A band-filling lower bound for the infinite-U Hubbard model on the diamond lattice at n = 3/4

Spin-½ electrons move on an infinite three-dimensional lattice with sites A and B in each cell, and the operators c are projected so that no site is doubly occupied. Each cell's bonds, with the far end's cell offset in brackets, are A–B, B–A(1,0,0), B–A(0,1,0), B–A(0,0,1). Each site has four bonds.

  H = −Σ_bonds t T_ij,

with T_ij = Σ_σ (c†_iσ c_jσ + h.c.) and n_i = n_i↑ + n_i↓. Here t = 1. There are n = 3/4 electrons per site, or 3/2 per cell, and e is the ground-state energy per site. How well does Pauli's principle for the projected operators bound e?

Bounds are rounded outwards (lower ones down, upper ones up), and a tiny safety margin can shift even round values. Gaps and percentages come from the printed numbers.

All sites are equivalent, so a ground state averaged over lattice symmetries and spin rotations has ⟨n_iσ⟩ = 3/8. The projected operators obey {c_iσ, c†_jσ} = δ_ij (1 − n_i,−σ), so a level ε of the hopping matrix holds at most 5/8 of an electron of each spin. For any μ,
  e ≥ 0.75μ + 2 avg f(ε), with f = min(0, τ) and τ = (5/8)(ε − μ),
where avg is the mean over the levels.

At wave vector k the levels solve ε² − 4 − 2 cos k₁ − 2 cos k₂ − 2 cos k₃ − 2 cos(k₁ − k₃) − 2 cos(k₁ − k₂) − 2 cos(k₂ − k₃) = 0. Let w sum the products of t over the walks of j steps from A to each site. By j:
    1: 1 on B(−1,0,0), B(0,−1,0), B(0,0,−1), B. Σw² = 4.
    2: 4 on A; 1 on A(−1,0,0), A(−1,0,1), A(−1,1,0), A(0,−1,0), A(0,−1,1), A(0,0,−1), A(0,0,1), A(0,1,−1), A(0,1,0), A(1,−1,0), A(1,0,−1), A(1,0,0). Σw² = 28.
    3: 7 on 4 sites; 2 on 12 sites; 1 on 12 sites. Σw² = 256.
    4: 28 on A; 12 on 12 sites; 4 on 6 sites; 2 on 24 sites; 1 on 12 sites. Σw² = 2716.
    5: 64 on 4 sites; 30 on 12 sites; 17 on 12 sites; 6 on 16 sites; 3 on 24 sites; 2 on 12 sites; 1 on 12 sites. Σw² = 31504.
    6: 256 on A; 141 on 12 sites; 72 on 6 sites; 42 on 24 sites; 24 on 12 sites; 9 on 24 sites; 6 on 8 sites; 3 on 48 sites; 1 on 12 sites. Σw² = 387136.
The moment M_j = avg ε^j is (−1)^j w at the start, and M_2j = Σw². So M_2 = 4, M_4 = 28, M_6 = 256 and M_8 = 2716, and odd ones vanish.

A site's |t| add up to 4, so x = ε/4 lies in [−1, 1], and any polynomial p(x) ≤ f there gives a bound. It suffices that p ≤ 0 and p ≤ τ, which exact root isolation confirms. The mean of x^j is M_j/4^j, shown rounded where it is long.
  μ = 0.4: τ = 0.625ε − 0.25, p = −1.225x² + 1.495x − 0.457, and 0.3 + 2(−0.457 − 1.225 × 0.25) gives e ≥ −1.2265.
  μ = 1.2: τ = 0.625ε − 0.75, p = −0.382x⁴ − 0.958x³ − 0.822x² + 2.222x − 0.783, and 0.9 + 2(−0.783 − 0.822 × 0.25 − 0.382 × 0.10938) gives e ≥ −1.1606.
  μ = 1.1: τ = 0.625ε − 0.6875, p = 0.77x⁶ + 1.046x⁵ − 0.706x⁴ − 1.766x³ − 0.958x² + 2.314x − 0.701, and 0.825 + 2(−0.701 − 0.958 × 0.25 − 0.706 × 0.10938 + 0.77 × 0.0625) gives e ≥ −1.1142.
For the last, with each entry rounded from its exact value:
ε | τ | f | p
−4 | −3.188 | −3.188 | −3.189
−3 | −2.563 | −2.563 | −2.565
−2 | −1.938 | −1.938 | −1.942
−1 | −1.313 | −1.313 | −1.315
0 | −0.688 | −0.688 | −0.701
1 | −0.063 | −0.063 | −0.212
2 | 0.563 | 0 | −0.004
3 | 1.188 | 0 | −0.088
4 | 1.813 | 0 | −0.001

Upper bounds come from trial states. Uncorrelated sites, filled at random, have energy 0. A Fermi sea with one fixed spin direction on each site (a net spin of 0.38 per site) gives e ≤ −0.6265. Separate rods holding 3/4 of the bonds, in matrix-product states of bond dimension 50, give e ≤ −0.5755. A gap is the distance from a lower bound to −0.6265, relative to the energy 0.6265 gained over the uncorrelated sites.

Higher degrees use longer walks:
highest degree allowed | μ | lower bound | gap | seconds
2 | 0.4 | −1.2265 | 96% | 0.1
4 | 1.2 | −1.1606 | 85% | 0.1
6 | 1.1 | −1.1142 | 78% | 0.1
8 | 1.01 | −1.0818 | 73% | 0.1
12 | 0.97 | −1.0655 | 70% | 0.2
16 | 0.97 | −1.0590 | 69% | 0.3
24 | 0.99 | −1.0521 | 68% | 0.5

Without the projection, the degree-24 bound on the free band is −1.6306, a gap of 160%. The table's last row closes 58% of that.

Anderson's bound instead spreads one cell of H − μN over equivalent terms of an operator h on the sites A000 B000 A001 B001 A010 A100, numbered from 1, and takes its lowest level over all particle numbers. Sites are named by position, so B100 is site B of cell (1,0,0). The best weights, at μ = 2.17, round to
  h = −2.19(T_12 + T_25 + T_26)/3 − 1.25 T_23 − 0.56 T_34 − 0.6(n_1 + n_5 + n_6)/3 − 2.27 n_2 − 1.11 n_3 − 0.36 n_4.
With 0, 1, 2, … electrons the lowest levels are about 0.00, −3.46, −4.55, −4.94, −4.997, −4.999, −4.34. The proved minimum gives e ≥ [−4.9994 + 2.17 × 1.5]/2 = −0.8722. A separate certificate, not shown, has less rounded coefficients, and its own minimum over all particle numbers gives −0.8716.
Below, n varies, and new upper bounds are from mean-field states.
n | no projection | degree 24 | cluster | upper bound
1/8 | −0.4191 | −0.4157 | −0.5001 | −0.3720
1/4 | −0.7513 | −0.7303 | −0.8944 | −0.6265
1/2 | −1.2650 | −1.1445 | −1.1690 | −0.8988
3/4 | −1.6306 | −1.0521 | −0.8716 | −0.6265
7/8 | −1.7491 | −0.6547 | −0.5001 | −0.3720
The cluster beats the degree-24 bound at n = 3/4 and 7/8.

Result: −0.8716 ≤ e ≤ −0.6265, a gap of 39%. The lower bound comes from the separate certificate for the cluster.